Thermal correlation of the spin-½ Ising antiferromagnet in a tilted field on the sawtooth chain at T = 6

The infinite sawtooth chain has sites A and B in each cell (x). The bonds are A–A(1), A–B, A–B(−1) and their translates, where a bare letter means cell 0. Each site has Pauli matrices X, Y, Z, and H is the sum of ZᵢZⱼ over bonds and −Xᵢ − Zᵢ over sites. Bound ⟨Z₁Z₂⟩, where spin 1 is on A and spin 2 is on A(1), in any equilibrium state at temperature T = 6 that has all of H's symmetries.

Bounds are rounded outwards (lower ones down, upper ones up), unless marked "about". Gaps come from the printed numbers.

In equilibrium no local operator a can lower the free energy, which gives the energy–entropy balance ⟨a†[H,a]⟩/T ≥ ⟨a†a⟩ ln(⟨a†a⟩/⟨aa†⟩). The right side is convex, and so at least its tangent (1 + t)⟨a†a⟩ − c⟨aa†⟩ whenever c ≥ eᵗ.

Number the nearby sites 3 = A(−1), 4 = B, 5 = B(−1), 6 = A(2), 7 = B(1). Then [H, X₁] = 2iY₁Z₂ + 2iY₁Z₃ + 2iY₁Z₄ + 2iY₁Z₅ − 2iY₁ and [H, Z₁] = 2iY₁, and so on. Symmetry, with complex conjugation, reduces the averages needed below to m₁ = ⟨Z₁Z₂⟩, m₂ = ⟨Z₁⟩, m₃ = ⟨X₁⟩, m₄ = ⟨Z₁Z₄⟩, m₅ = ⟨Z₄⟩, m₆ = ⟨Z₁Z₂Z₃⟩, m₇ = ⟨Z₁Z₂Z₅⟩, m₈ = ⟨Z₁Z₂Z₄⟩, m₉ = ⟨Z₂Z₃⟩, m₁₀ = ⟨Z₂Z₅⟩, m₁₁ = ⟨X₁X₂⟩, m₁₂ = ⟨Y₁Y₂⟩ and m₁₃ = ⟨X₁Z₂⟩. Each inequality is scaled to whole numbers.

For a lower bound:
a = X₂ − iY₂ − Z₁X₂ + iZ₁Y₂ has ⟨a†a⟩ = 4 − 4m₁, ⟨aa†⟩ = 4 + 4m₁ − 8m₂ and ⟨a†[H,a]⟩ = 16 − 24m₁ − 8m₂ + 8m₃ − 8m₄ − 16m₅ + 8m₆ + 8m₇ + 8m₈ + 8m₉ + 8m₁₀, and with t = 1, c = 11/4 gives 17 + 45m₁ − 70m₂ + 4m₃ − 4m₄ − 8m₅ + 4m₆ + 4m₇ + 4m₈ + 4m₉ + 4m₁₀ ≥ 0.
a = X₂ + iY₂ + Z₁X₂ + iZ₁Y₂ has ⟨a†a⟩ = 4 − 4m₁, ⟨aa†⟩ = 4 + 4m₁ + 8m₂ and ⟨a†[H,a]⟩ = −8m₁ + 8m₂ + 8m₃ − 8m₄ + 16m₅ − 8m₆ − 8m₇ − 8m₈ + 8m₉ + 8m₁₀, and with t = 1, c = 11/4 gives 9 + 53m₁ + 70m₂ + 4m₃ − 4m₄ + 8m₅ − 4m₆ − 4m₇ − 4m₈ + 4m₉ + 4m₁₀ ≥ 0.
The positive operator (1 + Z₂Z₄)(1 + Z₁Z₄) gives 1 + m₁ + 2m₄ ≥ 0.
Added with weights 1, 1, 4, these make 30 + 102m₁ + 8m₃ + 8m₉ + 8m₁₀ ≥ 0. As no m exceeds 1 in size, m₁ ≥ −9/17, about −0.529.

For an upper bound:
a = X₁X₂ + Y₁Y₂ + Z₁Z₂ has ⟨a†a⟩ = 3 − 2m₁ − 2m₁₁ − 2m₁₂, ⟨aa†⟩ = 3 − 2m₁ − 2m₁₁ − 2m₁₂ and ⟨a†[H,a]⟩ = −8m₁ − 8m₄ + 8m₉ + 8m₁₀, and with t = 0, c = 1 gives −m₁ − m₄ + m₉ + m₁₀ ≥ 0.
a = X₂ + iY₂ − Z₁X₂ − iZ₁Y₂ has ⟨a†a⟩ = 4 + 4m₁ − 8m₂, ⟨aa†⟩ = 4 − 4m₁ and ⟨a†[H,a]⟩ = −16 − 24m₁ + 40m₂ + 8m₃ − 24m₄ + 16m₅ + 8m₆ + 8m₇ + 8m₈ − 8m₉ − 8m₁₀ − 8m₁₃, and with t = −1/8, c = 23/26 gives −205 − 861m₁ + 1066m₂ + 104m₃ − 312m₄ + 208m₅ + 104m₆ + 104m₇ + 104m₈ − 104m₉ − 104m₁₀ − 104m₁₃ ≥ 0.
a = X₂ − iY₂ + Z₁X₂ − iZ₁Y₂ has ⟨a†a⟩ = 4 + 4m₁ + 8m₂, ⟨aa†⟩ = 4 − 4m₁ and ⟨a†[H,a]⟩ = −8m₁ − 8m₂ + 8m₃ − 24m₄ − 16m₅ − 8m₆ − 8m₇ − 8m₈ − 8m₉ − 8m₁₀ + 8m₁₃, and with t = 1/2, c = 5/3 gives 1 − 21m₁ − 20m₂ + 2m₃ − 6m₄ − 4m₅ − 2m₆ − 2m₇ − 2m₈ − 2m₉ − 2m₁₀ + 2m₁₃ ≥ 0.
The positive operator (1 + Z₂Z₄)(1 + Z₁Z₄) gives 1 + m₁ + 2m₄ ≥ 0.
Added with weights 203, 1, 52, 407, these make 254 − 1749m₁ + 26m₂ + 208m₃ − 13m₄ − 5m₉ − 5m₁₀ ≥ 0. As no m exceeds 1 in size, m₁ ≤ 511/1749, about 0.292.

Imposing this for every a on k connected sites, at 12 equally spaced t up to ±1.1, with stationarity and positive density matrices on k + 1 sites, is a semidefinite program. Gaps are relative to the size of a 14-site cluster's uncertified −0.13.
k | shapes of k sites | unknown averages | m₁ ≥ | m₁ ≤ | gap | time
1 | 2 | 13 | −0.998 | 0.979 | 1521% | 0.08 s
2 | 2 | 70 | −0.311 | −0.001 | 238% | 0.3 s
3 | 4 | 340 | −0.188 | −0.077 | 85% | 14 s

At k = 3, the range is [−0.868, 0.959] without the balance inequalities, [−0.306, −0.066] with only the negative t, [−0.190, −0.064] with only the positive t, and [−0.192, −0.075] with four t up to ±0.9. Leaving out stationarity gives [−0.199, −0.068]. At other temperatures, with the t spaced to suit, it is [−0.043, −0.034] at T = 24, [−0.088, −0.057] at T = 12, [−0.393, −0.071] at T = 3 and [−0.609, −0.056] at T = 3/2.